Choosing operators to bound an ionization energy: 8 electrons in 6 orbitals of methyl hydroperoxide with its C–O2–O3–H7 dihedral at 30°

Methyl hydroperoxide (CH₄O₂, SMILES COO, with its heavy atoms numbered from the left), turned about its O2–O3 bond so that the dihedral C–O2–O3–H7 is 30° (from 180°). Bond lengths in Å: C–O2 1.40; O2–O3 1.43. We keep 8 electrons in 6 delocalized RHF/cc-pVDZ orbitals, named by their main parts, and freeze the other 18. Filled in the mean field: 1 = σ(C–O2) + sp(O2) + σ(O2–O3), 2 = σ(C–O2) − σ(O2–O3), 3 = σ(C–O2) − sp(O2) + σ(O2–O3), 4 = p(O2). Empty: 5 = σ*(O2–O3), 6 = σ*(C–O2).

Let a_p and b_p remove an up and a down electron from orbital p, and E_pq = a_p†a_q + b_p†b_q. Then H = Σ h_pq E_pq + ½ Σ (pq|rs) (E_pq E_rs − δ_qr E_ps) is defined by these rounded integrals, with h_pq = h_qp and (pq|rs) = (qp|rs) = (rs|pq). Any others are set to zero. That can drop small repulsion integrals, apart from their mean field, which we add to h. With that and the rounding, this H is only a model of the active space. Energies are in millihartree.
h11 = −5730, h22 = −4709, h33 = −4863, h44 = −5049, h55 = −3992, h66 = −3678, h12 = −72, h13 = 157, h15 = −635, h16 = 455, h23 = −142, h25 = 570, h26 = 804, h35 = −459, h36 = 286, h56 = −189
(11|11) = 738, (11|22) = 631, (11|33) = 661, (11|44) = 720, (11|55) = 609, (11|66) = 599, (22|22) = 615, (22|33) = 564, (22|44) = 583, (22|55) = 596, (22|66) = 543, (33|33) = 699, (33|44) = 660, (33|55) = 556, (33|66) = 539, (44|44) = 787, (44|55) = 568, (44|66) = 565, (55|55) = 676, (55|66) = 470, (66|66) = 643
(12|12) = 141, (13|13) = 122, (14|14) = 133, (15|15) = 96, (16|16) = 74, (23|23) = 52, (24|24) = 25, (25|25) = 125, (26|26) = 112, (34|34) = 44, (35|35) = 75, (36|36) = 56, (45|45) = 30, (46|46) = 23, (56|56) = 44
(11|12) = 26, (11|15) = 117, (11|16) = −88, (11|23) = 28, (11|25) = −92, (11|26) = −127, (11|35) = 83, (11|36) = −42, (11|56) = 19, (22|13) = 19, (22|15) = 55, (22|16) = −52, (22|25) = −25, (22|26) = −75, (22|36) = −30, (22|56) = 36, (33|13) = −83, (33|15) = 69, (33|16) = −56, (33|23) = 26, (33|25) = −77, (33|26) = −120, (33|35) = 83, (33|36) = −50, (33|56) = 36, (44|12) = 23, (44|13) = −57, (44|15) = 119, (44|16) = −89, (44|23) = 31, (44|25) = −107, (44|26) = −145, (44|35) = 90, (44|36) = −46, (44|56) = 26, (55|12) = −77, (55|13) = 32, (55|15) = 72, (55|16) = −58, (55|23) = −39, (55|25) = 28, (55|26) = −71, (55|36) = −60, (55|56) = 58, (66|12) = 99, (66|15) = 52, (66|16) = −42, (66|23) = 58, (66|25) = −96, (66|26) = −42, (66|35) = 56, (66|36) = 26, (66|56) = −28
(12|15) = −25, (12|16) = −38, (12|23) = 35, (12|25) = −47, (12|35) = 47, (12|36) = 52, (12|56) = −42, (13|15) = 19, (13|25) = 42, (13|26) = 53, (13|35) = −25, (13|56) = −33, (14|34) = −37, (14|45) = 40, (14|46) = −27, (15|23) = 25, (15|25) = −57, (15|26) = −46, (15|35) = 38, (15|36) = −34, (16|23) = 17, (16|26) = 58, (16|35) = −36, (23|25) = −49, (23|35) = 18, (23|56) = −25, (24|46) = −16, (25|26) = 46, (25|35) = −70, (25|56) = 17, (26|35) = −46, (26|36) = 46, (26|56) = −36, (36|56) = −23

Let E₁ be the lowest energy of this finite-basis H for 8 electrons with total spin 0 (sector 1), and E₂ that for 7 electrons with total spin 1/2 (sector 2), in the same orbitals. To bound E₂ − E₁ we need both energies from both sides. ⟨H⟩ is linear in the moments γ_pq = ⟨E_pq⟩ and Γ(pq|rs) = ⟨E_pq E_rs⟩ − δ_qr γ_ps, the spin-free one- and two-electron reduced density matrices (RDMs). As H is real, we can take the state to be real, with γ_pq = γ_qp and Γ(pq|rs) = Γ(rs|pq) = Γ(qp|sr). Minimizing ⟨H⟩ over all values of the moments that meet a chosen set of necessary conditions is a semidefinite program, and gives a lower bound (the variational 2-RDM method, or bootstrap).

Our operators are the excitations E_pq, the triplet excitations M_pq = √6 b_p†a_q, the singlet pairs S_pq = b_q a_p + b_p a_q, the triplet pairs T_pq = √6 a_q a_p, the hole pairs S† and T†, and c_p = √2 a_p and c†. The square roots only clear fractions. Averaging a state over all directions of its spin leaves γ and Γ unchanged, so we always do so, for trial states too. Then γ and Γ determine the averages of our operators' products. Normal ordering gives
⟨E_pq†E_rs⟩ = δ_pr γ_qs + Γ(qp|rs)
⟨M_pq†M_rs⟩ = 3δ_pr γ_qs − Γ(qp|rs) − 2Γ(qs|rp)
⟨S_pq†S_rs⟩ = Γ(pr|qs) + Γ(ps|qr)
⟨T_pq†T_rs⟩ = Γ(pr|qs) − Γ(ps|qr)
For holes, add 2δ_pq w_rs + 2δ_rs w_pq − δ_ps w_rq − δ_rq w_ps to each Γ(pq|rs), where w = δ − γ.

The N-representability conditions that we impose are:
- Sum rules, two for the number of electrons and one for the total spin: in sector 1, Σ γ_pp = 8, Σ_r Γ(pq|rr) = 7γ_pq and Σ_r Γ(pr|rq) = −2γ_pq, and in sector 2, Σ γ_pp = 7, Σ_r Γ(pq|rr) = 6γ_pq and Σ Γ(pq|qp) = −12.
- Box bounds: 0 ≤ γ_pp ≤ 2, 0 ≤ Γ(pp|qq) ≤ 4, and any other γ is within ±1 and Γ within ±2.
- ⟨A†A⟩ ≥ 0 for each single operator A above.
- The square O†O has ⟨O†O⟩ ≥ 0 for every real combination O of the operators in a chosen basis, so that their moment matrix ⟨A†B⟩ is positive semidefinite. It has a block for each type of operator, and the constant 1 counts as type E. Complete blocks give the P (S, T), Q (S†, T†) and G (E, M) conditions.

This H is small enough to diagonalize, so we do that first. To make a trial state for each sector, we take the main kets of its exact lowest state, and optimize and round their amplitudes. Each trial state, which we don't normalize, gives an upper bound. In its kets, pq creates the singlet pair a_p†b_q† + a_q†b_p†, pp creates a_p†b_p†, and a lone p creates a_p†.
ψ₁ = 500|11 22 33 44⟩ − 43|11 33 44 55⟩ − 30|11 22 44 55⟩ − 29|11 33 44 66⟩ − 28|11 23 44 55⟩ − 17|11 22 44 66⟩ − 16|12 33 44 55⟩ − 16|22 33 44 55⟩ + 14|11 23 44 66⟩ + 13|11 26 35 44⟩ − 13|11 33 44 56⟩ + 12|12 33 44 66⟩ + 12|13 22 44 55⟩ − 11|22 33 44 66⟩ − 10|11 22 33 55⟩ + 9|15 26 33 44⟩ − 8|13 22 44 56⟩ − 6|11 22 33 66⟩ + 6|11 44 55 66⟩ − 5|11 22 35 44⟩ + 4|11 22 36 44⟩ + 4|11 25 36 44⟩ − 3|11 25 33 44⟩ − 3|13 44 55 66⟩ + 3|33 44 55 66⟩ − 2|11 36 44 55⟩ + 2|16 25 33 44⟩
Its energy is U₁ ≈ −23680.549, and its correlation energy, counted from its first ket, is 60. The orbitals hold 1.99, 1.96, 1.98, 2.00, 0.05 and 0.02 electrons.

ψ₂ = 200|11 22 33 4⟩ − 19|11 25 33 4⟩ − 18|11 26 33 4⟩ + 16|11 22 35 4⟩ − 14|11 33 55 4⟩ − 9|11 23 55 4⟩ − 9|11 33 66 4⟩ − 8|11 22 55 4⟩ + 8|15 22 33 4⟩ − 6|11 22 36 4⟩ − 5|12 33 55 4⟩ − 5|14 22 33 5⟩ − 5|16 22 33 4⟩ − 5|22 33 55 4⟩ − 4|11 22 66 4⟩ + 4|11 24 33 6⟩ − 4|11 33 56 4⟩ + 4|13 22 55 4⟩ + 3|11 23 66 4⟩ + 3|11 26 35 4⟩ + 3|12 33 66 4⟩ + 3|14 22 33 6⟩ − 3|22 33 66 4⟩ + 2|11 25 36 4⟩ + 2|11 26 55 4⟩ − 2|11 35 66 4⟩ + 2|11 36 55 4⟩ − 2|12 33 56 4⟩ − 2|13 22 56 4⟩ − 2|13 26 55 4⟩ − 2|15 33 66 4⟩ + 2|16 33 55 4⟩
Its energy is U₂ ≈ −23207.633, and its correlation energy, counted from the determinant of its most occupied natural orbitals, is 50. The orbitals hold 1.99, 1.94, 1.98, 1.00, 0.06 and 0.03 electrons. We also solve each sector with complete blocks beforehand, and use those bounds and the exact energies to decide when to stop.

Each sector's gap is its U minus its lower bound, a gain is a rise of that bound, and the window on E₂ − E₁ is the sum of the two gaps. We use one basis for both sectors. We start with the operators that come nearest to annihilating ψ₁:
Block E: all but the constant, E11, E22, E33, E44, E51, E52, E53, E54, E61, E62, E63 and E64
Block M: all but M51, M52, M53, M54, M61, M62, M63 and M64
Block S: S15, S16, S25, S26, S35, S36, S45, S46, S55, S56, S66
Block S†: all but S55†, S56† and S66†
Block T: all but T12, T13, T14, T23, T24 and T34
Block T†: all but T56†
Block c: c5, c6
Block c†: all but c5† and c6†
The bounds are then −26713 and −26522.

At each step we look for single operators or groups of up to three that would rule out either sector's minimizer, and shortlist them by cheap estimates that use the trial states. We try each candidate by solving both sectors again, and keep the one that narrows the window most per operator. Those that we show or work through are picked afterwards: the winner, the best for each sector alone, and a sample that favours the better ones. We give each with the lowest eigenvalue that its block would have at each sector's minimizer. It can gain only where that is negative. Choices are made before rounding, and ties or very near ties are broken arbitrarily. Gains, losses and computed bounds follow from the rounded gaps, so a very small gain or loss shows as zero. Moments, matrix entries, weights and other diagnostics are each rounded from unrounded values, so they can disagree in the last digits, or show as zero when small. Numbers are computed in floating point unless they are called proved. Proved bounds are rounded outwards, and their differences come from the printed numbers. By the minimizer we mean the optimal moments, taken near their analytic centre if they aren't unique.

The dual solution is a certificate: it writes ⟨H⟩ as the bound plus nonnegative terms, such as weighted squares. A term's slack is its value in ψ, so the slacks add up to the gap and show where the bound, or ψ, falls short. In a tight certificate, an operator's square can therefore have a large weight only if the operator nearly annihilates ψ. A certificate's split into squares isn't unique, so squares that we quote in different places can come from different splits.

Step 1. The gaps are 3032 and 3314. We try 22 candidates, and show 8.
The minimizer in sector 2 has Γ(45|45) = −2 (0.00 in ψ₂; coefficient 30 in ⟨H⟩, counting every term with this moment), Γ(15|15) = −2 (−0.05 in ψ₂; coefficient 96 in ⟨H⟩), γ11 = 1.93, γ44 = 0.96, γ55 = 0.36, Γ(11|11) = 1.90, Γ(14|14) = −0.05, Γ(44|44) = 0 and Γ(55|55) = 0.24. For O = S55† + 0.9 S11† + 0.9 S44†,
⟨O†O⟩ = [4 − 4γ55 + 2Γ(55|55)] + 0.81[4 − 4γ11 + 2Γ(11|11)] + 0.81[4 − 4γ44 + 2Γ(44|44)] + 3.6Γ(15|15) + 3.6Γ(45|45) + 3.24Γ(14|14) = 3.04 + 0.06 + 0.13 − 7.20 − 7.20 − 0.16 = −11.33, against 3.6 in ψ₂.
add | eigenvalue in sector 1 | in sector 2 | gain in sector 1 | in sector 2
E51 | −3.6 | −3.8 | 852 | 894
E51, E53, E62 | −6.8 | −7.0 | 2365 | 2471
M51 | −10 | −10 | 761 | 849
M51, M53, M62 | −17 | −17 | 2033 | 2244
M61 | −8.9 | −10 | 643 | 746
S22 | −5.5 | −5.7 | 629 | 732
S55† | −8.8 | −9.5 | 1277 | 1341
S66† | −8.2 | −8.6 | 926 | 1012
We keep S55†, which puts a singlet pair into σ*(O2–O3). The new certificate in sector 2 has S55† in the square of S15† − 0.87 S23† + 0.78 S22† + 0.7 S55† + …, with weight 58, and its cross terms with S55† supply all of the coefficient −140 of Γ(25|35) in ⟨H⟩.

Step 2. The gaps are 1755 and 1973. We try 16 candidates, and show 8.
The minimizer in sector 2 has Γ(16|16) = −2 (−0.03 in ψ₂; coefficient 74 in ⟨H⟩), Γ(16|35) = 2 (0.02 in ψ₂; coefficient −72 in ⟨H⟩), γ11 = 1.96, γ55 = 0.26, γ66 = 0.17, Γ(16|53) = 0.02, Γ(16|61) = −0.13 and Γ(35|53) = −0.14. For O = E16 + E61 − 0.9 E35,
⟨O†O⟩ = [γ66 + Γ(16|61)] + [γ11 + Γ(16|61)] + 0.81[γ55 + Γ(35|53)] + 2Γ(16|16) − 1.8Γ(16|53) − 1.8Γ(16|35) = 0.04 + 1.83 + 0.10 − 4.00 − 0.04 − 3.60 = −5.67, against 1.9 in ψ₂.
add | eigenvalue 1 | eigenvalue 2 | gain 1 | gain 2
E51 | −2.0 | −2.1 | 303 | 303
E53 | −2.0 | −2.2 | 314 | 320
E61 | −2.7 | −2.8 | 491 | 537
E62 | −4.1 | −4.2 | 1111 | 1163
M61 | −8.9 | −9.1 | 630 | 690
M63 | −8.9 | −9.3 | 560 | 627
S22 | −4.4 | −4.5 | 381 | 471
S56† | −5.5 | −5.6 | 449 | 507
We keep E62, which moves an electron from σ(C–O2) − σ(O2–O3) to σ*(C–O2). The new certificate in sector 2 has E62 in the square of E66 + 0.8 E62 + 0.74 E16 + 0.71 E26 + …, with weight 99, and its cross terms with E62 supply all of the coefficient 116 of Γ(16|26) in ⟨H⟩.

Step 3. The gaps are 644 and 810. We try 22 candidates, and show 8.
The minimizer in sector 1 has Γ(16|16) = −2 (−0.04 in ψ₁; coefficient 74 in ⟨H⟩), Γ(36|36) = −2 (−0.07 in ψ₁; coefficient 56 in ⟨H⟩), Γ(11|11) = 1.97, Γ(13|13) = 0.01, Γ(33|33) = 1.92 and Γ(66|66) = 0.00. For O = S66 + 0.5 S11 + 0.5 S33,
⟨O†O⟩ = 2Γ(66|66) + 0.5Γ(11|11) + 0.5Γ(33|33) + 2Γ(16|16) + 2Γ(36|36) + Γ(13|13) = 0.00 + 0.99 + 0.96 − 4.00 − 4.00 + 0.01 = −6.04, against 1.8 in ψ₁.
add | eigenvalue 1 | eigenvalue 2 | gain 1 | gain 2
E51 | −1.3 | −1.3 | 136 | 133
E63 | −2.0 | −2.2 | 240 | 256
M61 | −6.0 | −6.4 | 316 | 364
S11, S33 | −4.0 | −4.1 | 245 | 253
S11, S33, S44 | −5.2 | −5.8 | 291 | 301
S11, S44 | −4.0 | −4.7 | 182 | 170
S13 | −3.1 | −3.2 | 256 | 272
S66† | −5.3 | −5.5 | 312 | 353
We keep M61.

Step 4. The gaps are 328 and 446. We try 16 candidates, and show 6.
The minimizer in sector 2 has Γ(46|46) = −2 (0.00 in ψ₂; coefficient 23 in ⟨H⟩), γ44 = 1.22, γ66 = 0.11, Γ(44|66) = 0.07 and Γ(46|64) = −0.07. For O = M46 − 0.8 M64,
⟨O†O⟩ = [3γ66 − 2Γ(44|66) − Γ(46|64)] + 0.64[3γ44 − 2Γ(44|66) − Γ(46|64)] + 4.8Γ(46|46) = 0.26 + 2.30 − 9.60 = −7.04, against 1.9 in ψ₂.
add | eigenvalue 1 | eigenvalue 2 | gain 1 | gain 2
E63 | −1.3 | −1.4 | 117 | 136
M63 | −4.8 | −5.0 | 196 | 206
M64 | −3.7 | −4.4 | 44 | 46
S33 | −2.6 | −2.8 | 106 | 115
S33, S44 | −4.1 | −4.8 | 151 | 162
T56† | −1.1 | −1.4 | 71 | 69
We keep M63.

Step 5. The gaps are 132.3 and 239.8. We try 21 candidates, and show 7.
Sector 2. Slack in each block or other part of the certificate, leaving out any that rounds to zero: box bounds 46, E 90, M 33, S 8, S† 48, T† 15.
The minimizer in sector 2 has Γ(46|46) = −2 (0.00 in ψ₂; coefficient 23 in ⟨H⟩), Γ(44|44) = 0.33 and Γ(66|66) = 0.06. For O = S66 + 0.9 S44,
⟨O†O⟩ = 2Γ(66|66) + 1.62Γ(44|44) + 3.6Γ(46|46) = 0.12 + 0.53 − 7.20 = −6.55, against 0.01 in ψ₂.
add | eigenvalue 1 | eigenvalue 2 | gain 1 | gain 2
E22 | −0.00020 | −0.35 | 0.1 | 74.8
E33 | −0.00038 | −0.35 | 0.1 | 69.7
E64 | −1.2 | −1.5 | 43.8 | 44.6
S44 | −2.5 | −3.6 | 42.7 | 44.2
S56† | −0.85 | −0.33 | 29.0 | 24.5
S66† | −2.5 | −2.7 | 51.3 | 58.7
T12, T23 | −0.65 | −0.30 | 15.0 | 9.8
We keep S66†, which puts a singlet pair into σ*(C–O2).

Step 6. The gaps are 81.0 and 181.1. We try 29 candidates, and show 10.
Sector 2. Terms with most slack, taking at most one from each block: the square of E25 − 0.99 E35 − 0.91 E15 + 0.87 E66 + … with weight 59 has 70; the square of S23† − 0.88 S22† + 0.76 S12† − 0.73 S15† + … with weight 60 has 33.
The minimizer in sector 1 has Γ(16|25) = −1.19 (−0.02 in ψ₁; coefficient 0 in ⟨H⟩), γ22 = 1.93, γ66 = 0.02, Γ(16|61) = −0.01 and Γ(25|52) = −0.10. For O = E16 + 0.5 E52,
⟨O†O⟩ = [γ66 + Γ(16|61)] + 0.25[γ22 + Γ(25|52)] + Γ(16|25) = 0.01 + 0.46 − 1.19 = −0.72, against 0.47 in ψ₁.
add | eigenvalue 1 | eigenvalue 2 | gain 1 | gain 2
1 | −0.000053 | −0.23 | 0.0 | 57.9
E22 | −0.000048 | −0.32 | 0.0 | 69.2
E44 | −0.000049 | −0.10 | 0.0 | 17.5
E52 | −1.0 | −0.36 | 39.8 | 46.2
E53 | −0.14 | −0.13 | 21.5 | 18.7
M51 | −0.85 | −0.17 | 11.9 | 2.5
M52 | −0.43 | −0.62 | 15.7 | 30.7
M62 | −1.4 | −0.67 | 27.2 | 31.9
S22 | −0.11 | −0.44 | 7.5 | 40.9
T56† | −0.74 | −0.31 | 21.3 | 6.7
We keep E52, which moves an electron from σ(C–O2) − σ(O2–O3) to σ*(O2–O3).

Step 7. The gaps are 41.2 and 134.9. We try 23 candidates, and show 9.
Sector 1. Terms with most slack: the square of E26 − 0.93 E35 + 0.88 E25 − 0.81 E15 + … with weight 85 has 15; the square of M25 + 0.75 M35 − 0.52 M26 + 0.38 M15 + … with weight 67 has 8.
The minimizer in sector 2 has Γ(22|26) = −0.34 (−0.18 in ψ₂; coefficient −150 in ⟨H⟩), Γ(26|26) = −0.23 (−0.09 in ψ₂; coefficient 112 in ⟨H⟩), γ26 = −0.28 (−0.17 in ψ₂; coefficient 1608 in ⟨H⟩), γ22 = 1.80, γ66 = 0.075, Γ(22|22) = 1.68 and Γ(26|62) = 0.003. For O = E26 + 0.2 E22 + 0.2 E62,
⟨O†O⟩ = [γ66 + Γ(26|62)] + 0.04[γ22 + Γ(22|22)] + 0.04[γ22 + Γ(26|62)] + 0.4[γ26 + Γ(22|26)] + 0.4Γ(26|26) + 0.08Γ(22|26) = 0.078 + 0.139 + 0.072 − 0.248 − 0.092 − 0.027 = −0.078, against 0.087 in ψ₂.
add | eigenvalue 1 | eigenvalue 2 | gain 1 | gain 2
1 | −0.00041 | −0.24 | 0.1 | 56.5
E11 | −0.00042 | −0.29 | 0.1 | 58.4
E22 | −0.00027 | −0.32 | 0.1 | 65.6
M62 | −0.051 | −0.26 | 2.3 | 16.5
S22 | −0.040 | −0.24 | 1.2 | 25.6
S23 | −0.027 | −0.14 | 0.6 | 14.6
S33 | −0.017 | −0.065 | 0.2 | 1.9
S56† | −0.10 | −0.19 | 14.0 | 14.0
T56† | −0.075 | −0.12 | 1.7 | 3.3
We keep E22, which counts the electrons in σ(C–O2) − σ(O2–O3).

Step 8. The gaps are 41.1 and 69.3. We try 23 candidates, and show 9.
Sector 1. Slack by part: E 16.6, M 15.7, S† 7.6, T† 1.2.
Sector 1. The off-diagonal moments that lower the minimizer's energy most, relative to ψ₁, are Γ(15|36) = 0.44 (0.03 in ψ₁; coefficient −68 in ⟨H⟩), γ35 = 0.009 (−0.019 in ψ₁; coefficient −918 in ⟨H⟩) and Γ(26|35) = 0.28 (0.09 in ψ₁; coefficient −92 in ⟨H⟩).
Sector 2. Slack by part: E 26, M 20, S 1, S† 20, T† 2.
Sector 2. Terms with most slack: the square of E35 − 0.94 E26 − 0.84 E25 − 0.77 E13 + … with weight 109 has 19; the square of S11† + 0.66 S22† + 0.63 S33† + 0.55 S15† + … with weight 64 has 11; the square of M35 + 0.99 M25 − 0.76 M26 − 0.67 M11 + … with weight 27 has 9.
The minimizer in sector 2 has Γ(35|35) = −0.36 (−0.08 in ψ₂; coefficient 75 in ⟨H⟩) and Γ(16|35) = −0.14 (0.02 in ψ₂; coefficient −72 in ⟨H⟩). For A = E35, B = E16, C = E53 and D = E22,
⟨A†A⟩ = γ55 + Γ(35|53) = 0.094
⟨A†B⟩ = Γ(16|53) = −0.018, ⟨B†B⟩ = γ66 + Γ(16|61) = 0.01
⟨A†C⟩ = Γ(35|35) = −0.36, ⟨B†C⟩ = Γ(16|35) = −0.14, ⟨C†C⟩ = γ33 + Γ(35|53) = 1.78
⟨A†D⟩ = Γ(22|35) = 0.33, ⟨B†D⟩ = Γ(16|22) = −0.04, ⟨C†D⟩ = Γ(22|35) = 0.33, ⟨D†D⟩ = γ22 + Γ(22|22) = 3.70
So O = A + 0.8B + 0.3C − 0.1D has ⟨O†O⟩ = −0.094, against 0.15 in ψ₂.
add | eigenvalue 1 | eigenvalue 2 | gain 1 | gain 2
E44, E53 | −0.085 | −0.23 | 12.5 | 29.0
E51 | −0.11 | −0.18 | 8.4 | 15.5
E53 | −0.085 | −0.13 | 12.2 | 21.4
E63 | −0.10 | −0.17 | 4.6 | 8.6
S22 | −0.040 | −0.047 | 1.1 | 1.5
S22, S33 | −0.077 | −0.14 | 2.8 | 6.5
S56† | −0.10 | −0.12 | 14.1 | 11.5
T12, T13, T23 | −0.049 | −0.079 | 0.5 | 1.3
T56† | −0.075 | −0.11 | 1.7 | 2.7
We keep E53.

Step 9. The gaps are 28.91 and 47.9. We try 23 candidates, and show 4.
Sector 2. Slack by part: E 17.7, M 17.2, S† 11.6, T 0.3, T† 1.1.
The minimizer in sector 2 has Γ(15|36) = 0.39 (0.02 in ψ₂; coefficient −68 in ⟨H⟩), γ11 = 1.97, γ66 = 0.045, Γ(15|51) = −0.09 and Γ(36|63) = −0.028. For O = E36 − 0.2 E51,
⟨O†O⟩ = [γ66 + Γ(36|63)] + 0.04[γ11 + Γ(15|51)] − 0.4Γ(15|36) = 0.017 + 0.075 − 0.156 = −0.064, against 0.075 in ψ₂.
add | eigenvalue 1 | eigenvalue 2 | gain 1 | gain 2
E51 | −0.072 | −0.11 | 12.16 | 15.3
S13 | −0.011 | −0.054 | 0.20 | 2.3
S56† | −0.068 | −0.10 | 11.05 | 10.0
T56† | −0.024 | −0.045 | 0.96 | 1.1
We keep E51.

Step 10. The gaps are 16.75 and 32.6. We try 23 candidates, and show 8.
Sector 1. Slack by part: E 6.7, M 5.8, S† 3.6, T† 0.7.
Sector 1. Terms with most slack: the square of E26 + 0.79 E36 − 0.65 E15 + 0.57 E16 + … with weight 143 has 3.8; the square of M15 − 0.67 M36 − 0.41 M22 + 0.36 M16 + … with weight 70 has 1.9; the square of S12† + 0.73 S23† + 0.3 S22† + 0.3 S11† + … with weight 187 has 1.8.
Sector 2. Terms with most slack: the square of E25 + 0.91 E26 − 0.73 E15 − 0.71 E35 + … with weight 143 has 6; the square of M15 − 0.48 M26 + 0.33 M66 − 0.33 M36 + … with weight 90 has 5.
The minimizer in sector 1 has Γ(15|36) = 0.16 (0.03 in ψ₁; coefficient −68 in ⟨H⟩) and Γ(11|33) = 3.916 (3.940 in ψ₁). For A = S13† and B = S56†,
⟨A†A⟩ = 2 − γ11 − γ33 + Γ(11|33) + Γ(13|31) = 0.002
⟨A†B⟩ = Γ(15|36) + Γ(16|35) = 0.24, ⟨B†B⟩ = 2 − γ55 − γ66 + Γ(55|66) + Γ(56|65) = 1.95
So O = A − 0.1B has ⟨O†O⟩ = −0.027, against 0.011 in ψ₁.
add | eigenvalue 1 | eigenvalue 2 | gain 1 | gain 2
E11 | −0.0043 | −0.012 | 0.39 | 1.1
E63 | −0.019 | −0.025 | 3.62 | 2.7
M51, M52, M62 | −0.050 | −0.12 | 4.31 | 8.4
M52, M53, M62 | −0.072 | −0.14 | 5.45 | 9.5
M54 | −0.00093 | −0.0060 | 0.01 | 0.0
M62 | −0.024 | −0.075 | 1.13 | 4.7
S56† | −0.050 | −0.072 | 7.09 | 5.3
T12, T23 | 0.011 | −0.0018 | 0.00 | 0.0
We keep S56†, which puts a singlet pair into σ*(O2–O3) and σ*(C–O2). To see why S13† and S56† go together, note that S13†|13 22 44 56⟩ = −2 S56†|11 22 33 44⟩. These kets have amplitudes −8 and 500 in ψ₁, so they cancel in S13† − 0.032 S56†. Its square averages to 0.0023 in ψ₁, against 0.0043 for S13† alone. The new certificate in sector 1 has S56† in the square of S13† + 0.38 S12† + 0.35 S23† − 0.07 S56† + …, with weight 336, and its cross terms with S56† supply −49 of the coefficient −68 of Γ(15|36) in ⟨H⟩.

Step 11. The gaps are 9.66 and 27.32. We try 23 candidates, and show 7.
The minimizer in sector 2 has Γ(35|44) = 0.081 (0.13 in ψ₂; coefficient 180 in ⟨H⟩), γ22 = 1.914, γ44 = 1.035, γ55 = 0.090, Γ(22|22) = 1.865, Γ(22|35) = 0.278, Γ(22|44) = 1.967, Γ(35|53) = −0.044 and Γ(44|44) = 0.077. For O = E35 + 0.6 E44 − 0.4 E22,
⟨O†O⟩ = [γ55 + Γ(35|53)] + 0.36[γ44 + Γ(44|44)] + 0.16[γ22 + Γ(22|22)] + 1.2Γ(35|44) − 0.8Γ(22|35) − 0.48Γ(22|44) = 0.0460 + 0.4003 + 0.6046 + 0.0972 − 0.2224 − 0.9442 = −0.0185, against 0.017 in ψ₂.
add | eigenvalue 1 | eigenvalue 2 | gain 1 | gain 2
E33 | −0.0033 | −0.0074 | 0.22 | 0.47
E44 | −0.0029 | −0.059 | 0.27 | 4.53
E63 | −0.011 | −0.014 | 2.36 | 1.98
M52, M53, M62 | −0.014 | −0.090 | 0.74 | 6.92
S23 | −0.0023 | −0.028 | 0.00 | 0.29
S44 | 0.0042 | −0.10 | 0.00 | 0.31
T12, T13, T23 | 0.0088 | −0.0011 | 0.00 | 0.05
We keep E44, which counts the electrons in p(O2).

Step 12. The gaps are 9.39 and 22.79. We try 23 candidates, and show 11.
Sector 1. Slack by part: E 4.4, M 2.2, S† 2.2, T† 0.6.
Sector 2. Slack by part: E 9.2, M 5.1, S 0.2, S† 7.6, T 0.4, T† 0.3.
Sector 2. Terms with most slack: the square of E26 + 0.59 E25 − 0.56 E35 + 0.54 E36 + … with weight 175 has 4.2; the square of S11† − 0.66 S16† − 0.65 S13† + 0.63 S12† + … with weight 72 has 3.1.
The minimizer in sector 2 has Γ(45|45) = −0.099 (0.00 in ψ₂; coefficient 30 in ⟨H⟩), Γ(45|54) = −0.064 (−0.034 in ψ₂; coefficient 30 in ⟨H⟩), Γ(14|45) = −0.144 (−0.08 in ψ₂; coefficient 80 in ⟨H⟩), γ44 = 1.026, γ55 = 0.074, Γ(14|41) = −0.997 and Γ(14|54) = 0.0043. For O = E45 + 0.7 E14 + 0.2 E54,
⟨O†O⟩ = [γ55 + Γ(45|54)] + 0.49[γ44 + Γ(14|41)] + 0.04[γ44 + Γ(45|54)] + 1.4Γ(14|54) + 0.4Γ(45|45) + 0.28Γ(14|45) = 0.0100 + 0.0142 + 0.0385 + 0.0060 − 0.0396 − 0.0403 = −0.0112, against 0.052 in ψ₂.
add | eigenvalue 1 | eigenvalue 2 | gain 1 | gain 2
1 | −0.00064 | −0.0025 | 0.08 | 0.33
E11 | −0.0012 | −0.0075 | 0.09 | 0.71
E33 | −0.00082 | −0.0024 | 0.05 | 0.13
E54 | −0.00011 | −0.015 | 0.00 | 0.61
E63 | −0.011 | −0.010 | 2.36 | 2.04
E64 | −0.00063 | −0.0048 | 0.03 | 0.16
M52 | −0.0035 | −0.014 | 0.12 | 0.45
M62 | −0.013 | −0.044 | 0.32 | 3.13
S22, S33 | −0.020 | −0.043 | 0.19 | 1.11
S22, S33, S44 | −0.023 | −0.19 | 0.26 | 2.10
T12, T13, T23 | 0.0074 | −0.00025 | 0.00 | 0.01
We keep E63.

Step 13. The gaps are 7.03 and 20.75. We try 23 candidates, and show 8.
Sector 1. Terms with most slack: the square of E26 + 0.78 E16 − 0.64 E15 + 0.47 E36 + … with weight 180 has 1.7; the square of M12 + 0.57 M11 + 0.52 M21 + 0.47 M22 + … with weight 49 has 0.9; the square of S11† + 0.93 S12† + 0.57 S22† + 0.54 S44† + … with weight 128 has 0.9.
The minimizer in sector 1 has Γ(16|35) = 0.08 (0.03 in ψ₁; coefficient −72 in ⟨H⟩) and Γ(16|16) = −0.073 (−0.043 in ψ₁; coefficient 74 in ⟨H⟩). For A = E16, B = E53, C = E61 and D = E62,
⟨A†A⟩ = γ66 + Γ(16|61) = 0.0065
⟨A†B⟩ = Γ(16|35) = 0.080, ⟨B†B⟩ = γ33 + Γ(35|53) = 1.95
⟨A†C⟩ = Γ(16|16) = −0.073, ⟨B†C⟩ = Γ(16|53) = −0.01, ⟨C†C⟩ = γ11 + Γ(16|61) = 1.97
⟨A†D⟩ = Γ(16|26) = −0.067, ⟨B†D⟩ = Γ(26|53) = −0.02, ⟨C†D⟩ = γ12 + Γ(16|62) = 0.01, ⟨D†D⟩ = γ22 + Γ(26|62) = 1.96
So O = A − 0.04B + 0.04C + 0.03D has ⟨O†O⟩ = −0.0016, against 0.0022 in ψ₁.
add | eigenvalue 1 | eigenvalue 2 | gain 1 | gain 2
E33 | −0.00035 | −0.0021 | 0.02 | 0.06
E61 | −0.0075 | −0.0090 | 1.96 | 1.88
M51 | −0.0045 | −0.010 | 0.06 | 0.30
M51, M53, M62 | −0.018 | −0.045 | 0.79 | 3.26
M62 | −0.010 | −0.036 | 0.29 | 2.27
M64 | −0.0016 | −0.0039 | 0.01 | 0.05
S22 | −0.0038 | −0.031 | 0.01 | 0.65
T12, T13, T23 | 0.0076 | −0.00062 | 0.00 | 0.03
We keep E61.

Step 14. The gaps are 5.07 and 18.87. We try 24 candidates, and show 7.
Sector 1. Terms with most slack: the square of M12 − 0.81 M56 + 0.37 M13 + 0.36 M32 + … with weight 26 has 0.9; the square of E12 + 0.74 E66 + 0.67 E26 + 0.63 E36 + … with weight 125 has 0.8; the square of S11† + 0.99 S44† + 0.69 S22† + 0.66 S12† + … with weight 84 has 0.5.
Sector 2. Off the diagonal, the energy is lowered most by Γ(26|33) = −0.321 (−0.342 in ψ₂; coefficient −240 in ⟨H⟩), Γ(26|26) = −0.13 (−0.09 in ψ₂; coefficient 112 in ⟨H⟩), Γ(14|45) = −0.14 (−0.08 in ψ₂; coefficient 80 in ⟨H⟩) and Γ(11|26) = −0.323 (−0.342 in ψ₂; coefficient −254 in ⟨H⟩).
The minimizer in sector 2 has Γ(11|22) = 3.824 (3.858 in ψ₂) and Γ(12|21) = −1.905 (−1.926 in ψ₂; coefficient 141 in ⟨H⟩). For A = T12†, B = T13† and C = T56†,
⟨A†A⟩ = 6 − 3γ11 − 3γ22 + Γ(11|22) − Γ(12|21) = 0.0020
⟨A†B⟩ = −3γ23 + Γ(11|23) − Γ(12|31) = −0.0038, ⟨B†B⟩ = 6 − 3γ11 − 3γ33 + Γ(11|33) − Γ(13|31) = 0.0073
⟨A†C⟩ = Γ(15|26) − Γ(16|25) = 0.077, ⟨B†C⟩ = Γ(15|36) − Γ(16|35) = 0.00, ⟨C†C⟩ = 6 − 3γ55 − 3γ66 + Γ(55|66) − Γ(56|65) = 5.69
So O = A + 0.5B − 0.01C has ⟨O†O⟩ = −0.00095, against 0.0019 in ψ₂.
add | eigenvalue 1 | eigenvalue 2 | gain 1 | gain 2
M51, M52, M53 | −0.011 | −0.043 | 0.59 | 2.25
M51, M53, M62 | −0.018 | −0.042 | 0.99 | 2.79
M62 | −0.012 | −0.033 | 0.43 | 1.89
S13 | 0.0039 | −0.0046 | 0.00 | 0.06
S22, S33 | −0.023 | −0.041 | 0.26 | 0.78
T13, T23 | 0.0079 | −0.00021 | 0.00 | 0.01
T56† | −0.0010 | −0.0023 | 0.04 | 0.05
We keep M62, which moves an electron from σ(C–O2) − σ(O2–O3) to σ*(C–O2) and flips its spin.

Step 15. The gaps are 4.64 and 16.98. We try 21 candidates, and show 7.
Sector 1. Off the diagonal, the energy is lowered most by γ15 = 0.0031 (0.0003 in ψ₁; coefficient −1270 in ⟨H⟩), Γ(16|44) = 0.017 (0.000 in ψ₁; coefficient −178 in ⟨H⟩) and Γ(26|44) = 0.008 (−0.001 in ψ₁; coefficient −290 in ⟨H⟩).
The minimizer in sector 2 has Γ(45|45) = −0.099 (0.00 in ψ₂; coefficient 30 in ⟨H⟩), Γ(45|54) = −0.061 (−0.034 in ψ₂; coefficient 30 in ⟨H⟩), Γ(14|45) = −0.142 (−0.08 in ψ₂; coefficient 80 in ⟨H⟩), γ44 = 1.021, γ55 = 0.072, Γ(14|41) = −0.995 and Γ(14|54) = 0.0047. For O = E45 + 0.8 E14 + 0.2 E54,
⟨O†O⟩ = [γ55 + Γ(45|54)] + 0.64[γ44 + Γ(14|41)] + 0.04[γ44 + Γ(45|54)] + 1.6Γ(14|54) + 0.4Γ(45|45) + 0.32Γ(14|45) = 0.0110 + 0.0166 + 0.0384 + 0.0075 − 0.0396 − 0.0454 = −0.0115, against 0.050 in ψ₂.
add | eigenvalue 1 | eigenvalue 2 | gain 1 | gain 2
E11 | −0.00089 | −0.0040 | 0.05 | 0.44
E54 | −0.000022 | −0.014 | 0.00 | 0.62
E64 | −0.00043 | −0.0041 | 0.02 | 0.16
M51, M52, M53 | −0.031 | −0.053 | 1.22 | 3.22
M52, M53 | −0.018 | −0.040 | 0.38 | 1.72
M53 | −0.0080 | −0.015 | 0.28 | 0.55
M64 | −0.00093 | −0.000048 | 0.01 | 0.01
We keep M51, M52 and M53.

Step 16. The gaps are 3.42 and 13.76. We try 18 candidates, and show 6.
The minimizer in sector 2 has Γ(45|45) = −0.10 (0.00 in ψ₂; coefficient 30 in ⟨H⟩), Γ(44|44) = 0.03 and Γ(55|55) = 0.03. For O = S44 + S55,
⟨O†O⟩ = 2Γ(44|44) + 2Γ(55|55) + 4Γ(45|45) = 0.06 + 0.06 − 0.40 = −0.28, against 0.053 in ψ₂.
add | eigenvalue 1 | eigenvalue 2 | gain 1 | gain 2
1 | −0.00040 | −0.0021 | 0.04 | 0.32
E11 | −0.00078 | −0.0044 | 0.05 | 0.60
M54, M64 | −0.0019 | −0.0084 | 0.02 | 0.13
M64 | −0.00094 | −0.00069 | 0.01 | 0.01
S22, S33 | −0.035 | −0.0079 | 0.25 | 0.04
S44 | 0.0058 | −0.17 | 0.00 | 0.92
We keep S44, which takes a singlet pair from p(O2).

Step 17. The gaps are 3.42 and 12.84. We try 20 candidates, and show 8.
Sector 1. Slack by part: E 1.95, M 0.63, S† 0.55, T† 0.29.
Sector 1. Terms with most slack: the square of E12 + 0.64 E66 + 0.43 E26 − 0.43 E56 + … with weight 183 has 0.7; the square of S44† + 0.87 S11† + 0.63 S12† + 0.49 S22† + … with weight 76 has 0.38; the square of M22 + 0.87 M11 + 0.86 M66 + 0.64 M12 + … with weight 38 has 0.25.
Sector 2. Slack by part: E 3.9, M 3.8, S 0.1, S† 3.7, T 0.4, T† 0.9.
The minimizer in sector 1 has Γ(44|66) = 0.046 (0.042 in ψ₁). For A = M46, B = M45 and C = M64,
⟨A†A⟩ = 3γ66 − 2Γ(44|66) − Γ(46|64) = 0.00303
⟨A†B⟩ = 3γ56 − 2Γ(44|56) − Γ(45|64) = 0.00160, ⟨B†B⟩ = 3γ55 − 2Γ(44|55) − Γ(45|54) = 0.0062
⟨A†C⟩ = −3Γ(46|46) = 0.1208, ⟨B†C⟩ = −3Γ(45|46) = −0.0219, ⟨C†C⟩ = 3γ44 − 2Γ(44|66) − Γ(46|64) = 5.92
So O = A − 0.3B − 0.02C has ⟨O†O⟩ = −0.00010, against 0.00064 in ψ₁.
add | eigenvalue 1 | eigenvalue 2 | gain 1 | gain 2
1 | −0.00040 | −0.0024 | 0.04 | 0.42
E11 | −0.00078 | −0.0062 | 0.05 | 0.72
E64 | −0.00045 | −0.00013 | 0.01 | 0.00
M64 | −0.00094 | −0.000071 | 0.01 | 0.00
S11, S22 | −0.028 | −0.011 | 0.19 | 0.10
S11, S22, S33 | −0.046 | −0.020 | 0.42 | 0.23
S22, S33 | −0.039 | −0.014 | 0.31 | 0.14
S33 | −0.00055 | −0.0027 | 0.00 | 0.04
We keep E11.

With 19 operators added, the gaps are 3.37 and 12.12. We stop here, because little is left to gain in this way. Complete blocks would leave 2.620 and 10.82. This is what each of the earlier choices is now worth:
operators | loss in sector 1 if removed | in sector 2
S55† | 13.94 | 3.36
E62 | 14.02 | 8.03
M61 | 0.39 | 1.34
M63 | 0.49 | 1.30
S66† | 7.92 | 3.11
E52 | 10.31 | 7.03
E22 | 0.28 | 1.54
E53 | 13.21 | 8.20
E51 | 6.72 | 4.19
S56† | 0.96 | 1.35
E44 | 0.11 | 2.10
E63 | 2.92 | 1.60
E61 | 2.09 | 1.02
M62 | 1.04 | 2.80
M51, M52, M53 | 1.22 | 3.44
S44 | 0.00 | 1.04

The sum-of-squares certificate for the conditions that we chose, rounded to rational numbers and verified in exact arithmetic, proves E₁ ≥ −23683.92. These are some of its main squares:
weight | operator | slack
279 | E26 + 0.53 E16 + 0.49 E36 − 0.31 E15 + … | 0.37
254 | E25 − 0.49 E15 − 0.45 E35 − 0.24 E16 + … | 0.32
168 | M11 + 0.86 M33 + 0.74 M22 + 0.69 M66 + … | 0.07
45 | M15 − 0.74 M25 − 0.51 M26 + 0.38 M55 + … | 0.15
Since E26 takes an electron from the nearly empty σ*(C–O2), it nearly annihilates ψ₁, and its square averages to only 0.017 there.
Since E25 puts an electron into the nearly full σ(C–O2) − σ(O2–O3), it nearly annihilates ψ₁, and its square averages to only 0.025 there.

The sum-of-squares certificate for the conditions that we chose, rounded to rational numbers and verified in exact arithmetic, proves E₂ ≥ −23219.76. These are some of its main squares:
weight | operator | slack
231 | E26 + 0.58 E36 + 0.48 E16 − 0.36 E15 + … | 1.1
209 | E25 − 0.47 E35 − 0.42 E15 − 0.39 E12 + … | 0.5
149 | E12 + 0.72 E66 − 0.65 E55 + 0.58 E23 + … | 0.7
34 | M25 − 0.71 M55 − 0.34 M35 − 0.28 M36 + … | 0.2

With the trial states, we have proved −23683.92 ≤ E₁ ≤ −23680.54 and −23219.76 ≤ E₂ ≤ −23207.63, and so 460.78 ≤ E₂ − E₁ ≤ 476.29. In particular, sector 1 is the lower. This holds for this rounded H, and is not a bound for the real molecule. Our earlier diagonalization gave E₂ − E₁ ≈ 471.25.